At which order in the interaction does each density-matrix bound fail? The beryllium hydride dimer (Be₂H₄), (8e, 10o)

The model geometry is planar D2h, with these bond lengths in Å: Be1–H1, Be1–H2, Be2–H1, Be2–H2 1.50; Be1–H3, Be2–H4 1.34. Angle: Be2–H1–Be1 86°. H is the Coulomb Hamiltonian of 8 electrons in the 10 active orbitals of a ¹Ag CASSCF/cc-pVDZ solution, with 2 inner orbitals (1 ag, 1 b₁u) kept full. The orbitals listed are the canonical Hartree–Fock orbitals of this H. This finite model is defined by its integrals in double precision, and its lower bounds say nothing about the continuum.

Orbitals (D2h labels; main atomic weights; outer means beyond the valence shells):
1 (ag): σ(Be–H); H1/H2 1s 53%, Be 2s 38%
2 (b₂u): σ(Be–H); H1/H2 1s 86%, Be 2p 12%
3 (b₁u): σ(Be1–H3, Be2–H4); H3/H4 1s 67%, Be 2s 27%
4 (ag): σ(Be1–H3, Be2–H4); H3/H4 1s 72%, Be 2p 14%
5 (b₃g): nonbonding; Be 2p 75%, non-valence 25%
6 (b₁u): nonbonding; Be 2s 44%, Be 2p 29%, non-valence 19%
7 (ag): σ*(Be–H); H1/H2 1s 39%, Be 2p 29%
8 (b₂g), 9 (b₃u): partly outer
10 (b₂u): σ*(Be–H); Be 2p 79%, H1/H2 1s 13%

The determinant Φ with occupations |2222000000⟩ lies at −31.5732 hartree. E is H's lowest singlet eigenvalue, in millihartree (mEh) from there, and −E will be called the correlation energy. Now let F be Φ's Fock operator and H(λ) = F + λ(H − F), with integrals again in double precision. E(λ) is its lowest singlet eigenvalue minus ⟨Φ|H(λ)|Φ⟩. How do the lower bounds on E(λ)/λ² depend on λ?

Energy bounds are rounded outwards (lower ones down, upper ones up). The gaps and percentages that follow come from the printed numbers.

⟨H⟩ is linear in the one- and two-electron density matrices (the moments), so its minimum under conditions that every state obeys is a lower bound, here certified in interval arithmetic. The minimizing moments are called the optimum. With annihilators a, occupations n = a†a and their total N, ⟨B†B⟩ ≥ 0 for any linear combination B of monomials aa (D), a†a† (Q) or a†a (G). For aaa (T1) or a†aa (T2), the three-electron terms cancel in ⟨B†B + BB†⟩ ≥ 0. The moments are spin-invariant, and obey the sum rules ⟨X(N − 8)⟩ = ⟨XS_z⟩ = 0 for X = 1 or a†a.

The orbital energies are −639, −469, −460, −443, 411, 506, 576, 593, 617, 711 mEh. As λ → 0, E/λ² tends to the MP2 energy. In it, moving electrons i,j → a,b gives −c(x² + y² − xy)/Δ, with the repulsion integrals x = (i,a|j,b) and y = (i,b|j,a), the rise Δ in orbital energies, and c = 1, 2 or 4 orderings of the indices. The largest terms are:
1,2 → 5,6: (1,5|2,6) = 43 and (1,6|2,5) = 63, so −4×(43² + 63² − 43×63)/2025 = −6.1
1,2 → 7,10: (1,7|2,10) = 53 and (1,10|2,7) = 58, so −4×(53² + 58² − 53×58)/2395 = −5.2
3,4 → 8,9: (3,8|4,9) = 49 and (3,9|4,8) = 47, so −4×(49² + 47² − 49×47)/2113 = −4.4
2,2 → 7,7: (2,7|2,7) = 92, so −92²/2090 = −4.0
2,2 → 5,5: (2,5|2,5) = 70, so −70²/1760 = −2.8
1,1 → 7,7: (1,7|1,7) = 75, so −75²/2430 = −2.3
2,2 → 10,10: (2,10|2,10) = 67, so −67²/2360 = −1.9
From unrounded integrals, all terms add up to −39.23 (uncertified).

Bounds on E/λ², from above by the numerically exact full-CI state Ψ, with each gap as a share of that correlation energy. Pauli caps each spin orbital at one electron, and – was not solved.
λ | weight of Φ | upper | D+Pauli | DQ | DG | DQG | DQG+T1 | DQG+T1+T2
1/32 | 0.99998 | −39.631 | −58418 (147305%) | −131.4 (232%) | −43.84 (11%) | −42.50 (7.2%) | −40.991 (3.4%) | –
1/16 | 0.99993 | −40.038 | −29378 (73275%) | −131.1 (227%) | −44.29 (11%) | −42.94 (7.2%) | −41.394 (3.4%) | –
1/8 | 0.9997 | −40.8775 | −14855 (36240%) | −130.5 (219%) | −45.21 (11%) | −43.83 (7.2%) | −42.228 (3.3%) | −40.8779 (0.00098%)
1/4 | 0.9986 | −42.6633 | −7589 (17688%) | −129.8 (204%) | −47.21 (11%) | −45.76 (7.3%) | −44.023 (3.2%) | −42.6648 (0.0035%)
1/2 | 0.9935 | −46.7327 | −3953 (8359%) | −130.3 (179%) | −51.83 (11%) | −50.23 (7.5%) | −48.187 (3.1%) | −46.7394 (0.014%)
1 | 0.961 | −57.5874 | −2135 (3607%) | −172.8 (200%) | −64.48 (12%) | −62.50 (8.5%) | −59.61 (3.5%) | −57.6324 (0.078%)
2 | 0.614 | −101.670 | −1223 (1103%) | −958 (842%) | −122.1 (20%) | −117.24 (15%) | −109.29 (7.5%) | −102.794 (1.1%)
−1/2 | 0.9966 | −33.7848 | −5518 (16233%) | −198.3 (487%) | −38.03 (13%) | −36.82 (9.0%) | −35.427 (4.9%) | −33.7908 (0.018%)
−1 | 0.990 | −29.6680 | −3163 (10561%) | −1514 (5003%) | −34.68 (17%) | −33.14 (12%) | −31.93 (7.6%) | −29.6912 (0.078%)
seconds at λ = 1 | – | – | 0.1 | 0.2 | 0.2 | 0.3 | 0.8 | 4.8

If a gap in E goes as λᵖ, then doubling λ multiplies the gap in E/λ² by 2ᵖ⁻².
conditions | λ | p
D+Pauli | 1/32 to 1/16 | 2 + log₂(29337.962/58378.369) = 1.0
DQ | 1/32 to 1/16 | 2 + log₂(91.062/91.769) = 2.0
DG | 1/32 to 1/16 | 2 + log₂(4.252/4.209) = 2.0
DQG | 1/32 to 1/16 | 2 + log₂(2.902/2.869) = 2.0
DQG+T1 | 1/32 to 1/16 | 2 + log₂(1.356/1.360) = 2.0
DQG+T1+T2 | 1/2 to 1 | 2 + log₂(0.0450/0.0067) = 4.7
To judge by these couplings: D+Pauli fails already at first order; DQ, DG, DQG and DQG+T1 get the second-order (MP2) term wrong; DQG+T1+T2 has an error that falls much faster than λ².

An eigenvalue is the least value of a condition's mean square over B with coefficients of norm 1. These are uncertified, like the moments below (– if above −10⁻⁵).
λ | 1/8 | 1/4 | 1/2 | 1 | 2 | −1/2 | −1
G at the DQ optimum | −0.0025 | −0.011 | −0.044 | −0.84 | −2.9 | −0.068 | −2.8
T1 at the DQG optimum | −0.00004 | −0.00015 | −0.00066 | −0.0041 | −0.049 | −0.00043 | −0.0013
T2 at the DQG optimum | −0.00006 | −0.00026 | −0.0013 | −0.0085 | −0.10 | −0.00083 | −0.0026

At λ = 1/4, the DQ optimum violates G, for example on orbitals 8, 9 [partly outer]. For B = a†₈↑a₉↑, B†B = (1−n₈↑)n₉↑ = n₉↑ − n₈↑n₉↑ has the mean 0.0002 in Ψ, but −0.0015 in that optimum.

At λ = 1/4, the DQG optimum violates T1, for example on orbitals 3 [σ(Be1–H3, Be2–H4)], 5 [nonbonding] and 9 [partly outer]. For B = a₉↓a₅↑a₃↑ (braces are anticommutators), {B†, B} = n₃↑n₅↑n₉↓ + (1−n₃↑)(1−n₅↑)(1−n₉↓) = 1 − n₃↑ − n₅↑ − n₉↓ + n₃↑n₅↑ + n₃↑n₉↓ + n₅↑n₉↓ has the mean 0.00009 in Ψ, but −0.00004 in that optimum.

At λ = 2, the DQ optimum violates G, for example on orbitals 8, 9 [partly outer]. Take B₁ = a†₉↑a₈↓ and B₂ = a†₈↑a₉↓.
rounded mean of | Ψ | DQ
B₁†B₁ = n₈↓(1−n₉↑) = n₈↓ − n₈↓n₉↑ | 0.038 | −0.247
B₂†B₂ = (1−n₈↑)n₉↓ = n₉↓ − n₈↑n₉↓ | 0.035 | −0.247
B₁†B₂ = a†₈↓a₉↑a†₈↑a₉↓ = −a†₈↑a†₈↓a₉↓a₉↑ | −0.037 | 1.166
The last column's −0.247 for B₁ is already impossible, and the cross term makes it worse. For B = B₁ − B₂, ⟨B†B⟩ = −0.247 − 0.247 − 2×1.166 = −2.826, against 0.147 in Ψ.

At λ = 2, the DQG optimum violates T1, for example on orbitals 2 [σ(Be–H)], 3, 4 [σ(Be1–H3, Be2–H4)] and 8, 9 [partly outer]. Take B₁ = a₉↑a₃↑a₂↑ and B₂ = a₈↑a₄↑a₂↑.
rounded mean of | Ψ | DQG
{B₁†, B₁} = n₂↑n₃↑n₉↑ + (1−n₂↑)(1−n₃↑)(1−n₉↑) = 1 − n₂↑ − n₃↑ − n₉↑ + n₂↑n₃↑ + n₂↑n₉↑ + n₃↑n₉↑ | 0.037 | 0.083
{B₂†, B₂} = n₂↑n₄↑n₈↑ + (1−n₂↑)(1−n₄↑)(1−n₈↑) | 0.040 | −0.002
{B₁†, B₂} = [n₂↑ + (1−n₂↑)]a†₃↑a†₉↑a₈↑a₄↑ = a†₃↑a†₉↑a₈↑a₄↑ | −0.036 | −0.037
The last column's −0.002 for B₂ is already impossible, and the cross term makes it worse. For B = B₁ + 2B₂, ⟨B†B + BB†⟩ = 0.083 − 4×0.002 − 4×0.037 = −0.073, against 0.053 in Ψ.

At λ = −1, the DG optimum violates Q, for example on orbitals 1, 2 [σ(Be–H)] and 7, 10 [σ*(Be–H)]. Take B₁ = a†₁₀↑a†₁₀↓, B₂ = a†₇↑a†₇↓, B₃ = a†₂↑a†₂↓ and B₄ = a†₁↑a†₁↓.
rounded mean of | Ψ | DG
B₁†B₁ = (1−n₁₀↑)(1−n₁₀↓) = 1 − n₁₀↑ − n₁₀↓ + n₁₀↑n₁₀↓ | 0.9977 | 0.9971
B₂†B₂ = (1−n₇↑)(1−n₇↓) = 1 − n₇↑ − n₇↓ + n₇↑n₇↓ | 0.9968 | 0.9965
B₃†B₃ = (1−n₂↑)(1−n₂↓) = 1 − n₂↑ − n₂↓ + n₂↑n₂↓ | 0.0029 | 0.0029
B₄†B₄ = (1−n₁↑)(1−n₁↓) = 1 − n₁↑ − n₁↓ + n₁↑n₁↓ | 0.0014 | 0.0024
B₁†B₂ = a₁₀↓a₁₀↑a†₇↑a†₇↓ = a†₇↑a†₇↓a₁₀↓a₁₀↑ | 0.0012 | 0.0020
B₁†B₃ = a₁₀↓a₁₀↑a†₂↑a†₂↓ = a†₂↑a†₂↓a₁₀↓a₁₀↑ | 0.0225 | 0.0326
B₁†B₄ = a₁₀↓a₁₀↑a†₁↑a†₁↓ = a†₁↑a†₁↓a₁₀↓a₁₀↑ | 0.0138 | 0.0208
B₂†B₃ = a₇↓a₇↑a†₂↑a†₂↓ = a†₂↑a†₂↓a₇↓a₇↑ | 0.0338 | 0.0399
B₂†B₄ = a₇↓a₇↑a†₁↑a†₁↓ = a†₁↑a†₁↓a₇↓a₇↑ | 0.0235 | 0.0321
B₃†B₄ = a₂↓a₂↑a†₁↑a†₁↓ = a†₁↑a†₁↓a₂↓a₂↑ | 0.0019 | 0.0004
For B = B₁ + B₂ − 14B₃ − 11B₄, the last column gives ⟨B†B⟩ = 0.9971 + 0.9965 + 196×0.0029 + 121×0.0024 + 2×0.0020 − 28×0.0326 − 22×0.0208 − 28×0.0399 − 22×0.0321 + 308×0.0004 = −0.2142, against 0.9229 in Ψ.

The DQ gap is 17 times the DG gap with repulsion (λ = 1), and 296 times it with attraction (λ = −1).